A moment bootstrap for the Kondo lattice model on the dimerized chain at n = 5/6

Spin-½ electrons move on an infinite one-dimensional lattice with sites A and B in each cell. Each site i also has a localized spin ½, labelled i′. Each cell's bonds, with the far end's cell offset in brackets, are of two types:
  α (strong): A–B, with t = 1
  β (weak): B–A(1), with t = 0.5
Each site has two bonds.

  H = −Σ_bonds t T_ij + Σ_sites J_K S_i·S_i′,

with T_ij = Σ_σ (c†_iσ c_jσ + h.c.), n_i = n_i↑ + n_i↓ and S_i the spin at i. Here J_K = 3. There are n = 5/6 electrons per site, or 5/3 per cell, and e is the ground-state energy per site. Which families of operators raise the lower bound on e most?

Bounds on e are rounded outwards (lower ones down, upper ones up). Gaps and percentages come from the rounded bounds.

For any operators O_a, the matrix ⟨O_a† O_b⟩ is positive semidefinite. The expectation values (moments) of a ground state averaged over the symmetries of H obey this. So the least energy of all symmetric moments that do, and that have the given density, is a lower bound, which a sum of squares certifies. Sites are named by position, so B1 is site B of cell 1. The equation of motion
  [c↑(A1), H] = −0.5 c↑(B0) − c↑(B1) + 1.5(S(A1′)·σ c(A1))↑
suggests which O to try, with σ the Pauli matrices.

Positive density matrices on single bonds, kept throughout, give e ≥ −2.24416. At that optimum the amplitudes g = ⟨c†_i↑ c_j↑⟩ around the unprimed orbital of a site have Σg² = 2 × 0.206² ≈ 0.085, within Pauli's limit ⟨n↑⟩(1 − ⟨n↑⟩) = 0.417 × 0.583 ≈ 0.243. Operators are taken from windows: those of radius 0 to 3, counted in bonds, around the sites B0 A1 hold 2, 4, 6 and 8 sites. Taking as O every c_i and c†_i in the largest window gains nothing at this precision. That optimum has Σg² = 2 × 0.206² ≈ 0.085. The orbital is empty, spin up, spin down or doubly occupied with probabilities 0.206, 0.377, 0.377 and 0.040, for which Cauchy–Schwarz allows 0.377(√0.206 + √0.040)² ≈ 0.161. Adding b_iσ = (2n_i,−σ − 1)c_iσ and S_i′ c_i gives −2.16692. With windows of radius 0, 1, 2 and 3 this bound is −2.24416, −2.16754, −2.16722 and −2.16692.

Upper bounds come from trial states. Uncorrelated sites, filled at random so as to minimize just the on-site terms, have energy −1.875. A Fermi sea among frozen local spins in a tripled cell (a net spin of 0.09 per site, densities that differ by up to 0.38 on equivalent sites) gives e ≤ −1.19685. Matrix-product states of bond dimension 16, 40 and 100 give e ≤ −2.12102, −2.12171 and −2.12176, the last with Sᶻ = 1/6 per cell. A gap is the distance from a lower bound to −2.12176, relative to the energy −1.875 + 2.12176 = 0.24676 gained over the uncorrelated sites.

Each round now tries every remaining family and keeps the best. One-site operators fill the window of radius 2, and the others that of radius 1, which has 3 bonds. Here a pair i, j is a bond; a triple i, j, k is any three connected sites; l is two bonds from i; ñ_i = n_i − 1. Adjoints and all spin components are included, and an index may be primed. A ground state also has ⟨[H, O]⟩ = 0, which is tried for number-conserving O of low degree whose equation needs no new moments. Each entry is the rise of the rounded lower bound, in percent of the distance 0.04516 from −2.16692 to the upper bound, and 0 stands for anything under 0.05.
family | new moments at first | round 1 | round 2 | round 3 | round 4 | round 5 | round 6
{n_i, n_i², S_i S_i′, S_i, c†_i c_j} | 100 | 0.5 | 0.8 | 0.2 | 0.1 | 0.1 | 0
{c_i c_i, c_i c_j} | 14 | 0 | 0 | 0 | 0 | 0.1 | 0
ñ_i c_j | 49 | 8.6 | 6.1 | 3.3 | kept | kept | kept
S_i c_j | 153 | 54.4 | kept | kept | kept | kept | kept
c†_i c_j c_j | 48 | 11.0 | 4.9 | 2.0 | 3.1 | 4.9 | kept
ñ_i ñ_j | 3 | 0 | 0 | 0 | 0 | 0 | 0
S_i b_j | 153 | 40.2 | 10.9 | kept | kept | kept | kept
ñ_i b_j | 49 | 5.6 | 2.3 | 2.1 | 3.1 | 2.8 | 1.7
c†_i c_j c_k | 153 | 0 | 3.9 | 3.1 | 3.6 | kept | kept
c_i c_l | 4 | 0 | 0 | 0 | 0 | 0 | 0
ñ_i c_l | 45 | 0 | 0 | 0 | 0.9 | 1.1 | 0.4
S_i c_l | 128 | 2.7 | 5.7 | 3.0 | 2.6 | 2.2 | 1.7
⟨[H, O]⟩ = 0 | 0 | 2.7 | 2.2 | 0.8 | 0.8 | 2.2 | 1.8
Once S_i c_j is in, the gain from c†_i c_j c_k grows from 0% to 3.9%. Once S_i c_j is in, the gain from S_i c_l grows from 2.7% to 5.7%. Most of what S_i b_j offered in round 1 is also supplied by S_i c_j.

In the ladder each row adds to those above it. The last columns are some uncertified means at one optimum. Sums and limits use their unrounded values.
added | moments | largest matrix | seconds for this solve alone | lower bound | gap | S_i·S_i′ | T_ij on α | T_ij on β | Σg² | its Cauchy–Schwarz limit
bonds only | 69 | 10 | <0.1 | −2.24416 | 50% | −0.542 | 0.826 | 0.826 | 0.085 | 0.161
c_i | 77 | 10 | <0.1 | −2.24416 | 50% | −0.542 | 0.826 | 0.826 | 0.085 | 0.161
{b_i, S_i′ c_i} | 134 | 24 | <0.1 | −2.16692 | 18% | −0.575 | 0.630 | 0.506 | 0.041 | 0.123
S_i c_j | 287 | 36 | 0.2 | −2.14236 | 8.3% | −0.576 | 0.619 | 0.424 | 0.035 | 0.131
S_i b_j | 478 | 48 | 0.4 | −2.13745 | 6.4% | −0.577 | 0.606 | 0.412 | 0.034 | 0.132
ñ_i c_j | 555 | 54 | 0.5 | −2.13595 | 5.8% | −0.578 | 0.601 | 0.407 | 0.033 | 0.132
c†_i c_j c_k | 743 | 66 | 1 | −2.13433 | 5.1% | −0.579 | 0.597 | 0.398 | 0.032 | 0.131
c†_i c_j c_j | 807 | 72 | 1 | −2.13212 | 4.2% | −0.579 | 0.595 | 0.388 | 0.031 | 0.131
⟨[H, O]⟩ = 0 | 807 | 72 | 1 | −2.13130 | 3.9% | −0.583 | 0.585 | 0.366 | 0.030 | 0.130
all the others at once | 1149 | 90 | 3 | −2.12935 | 3.1% | −0.583 | 0.581 | 0.357 | 0.029 | 0.129

From the bound −2.13130 after round 6, leaving out {b_i, S_i′ c_i} costs 0.02733; c_i costs 0.00946; S_i c_j costs 0.00908; ñ_i c_j costs 0.00251; c†_i c_j c_k costs 0.00241; c†_i c_j c_j costs 0.00204; S_i b_j costs 0.00148; ⟨[H, O]⟩ = 0 costs 0.00082.

The gap 0.00759 of the best bound splits among the terms of H by the difference of their uncertified means:
term | coefficient per site | mean in the bound | in the best trial state | part of the gap
S_i·S_i′ | 3 | −0.58323 | −0.58418 | −0.00285
T_ij on α bonds | −0.5 | 0.58058 | 0.57259 | 0.00400
T_ij on β bonds | −0.25 | 0.35744 | 0.33179 | 0.00641
These approximate parts add up to 0.00756.

Result: −2.12935 ≤ e ≤ −2.12176, a gap of 3.1%.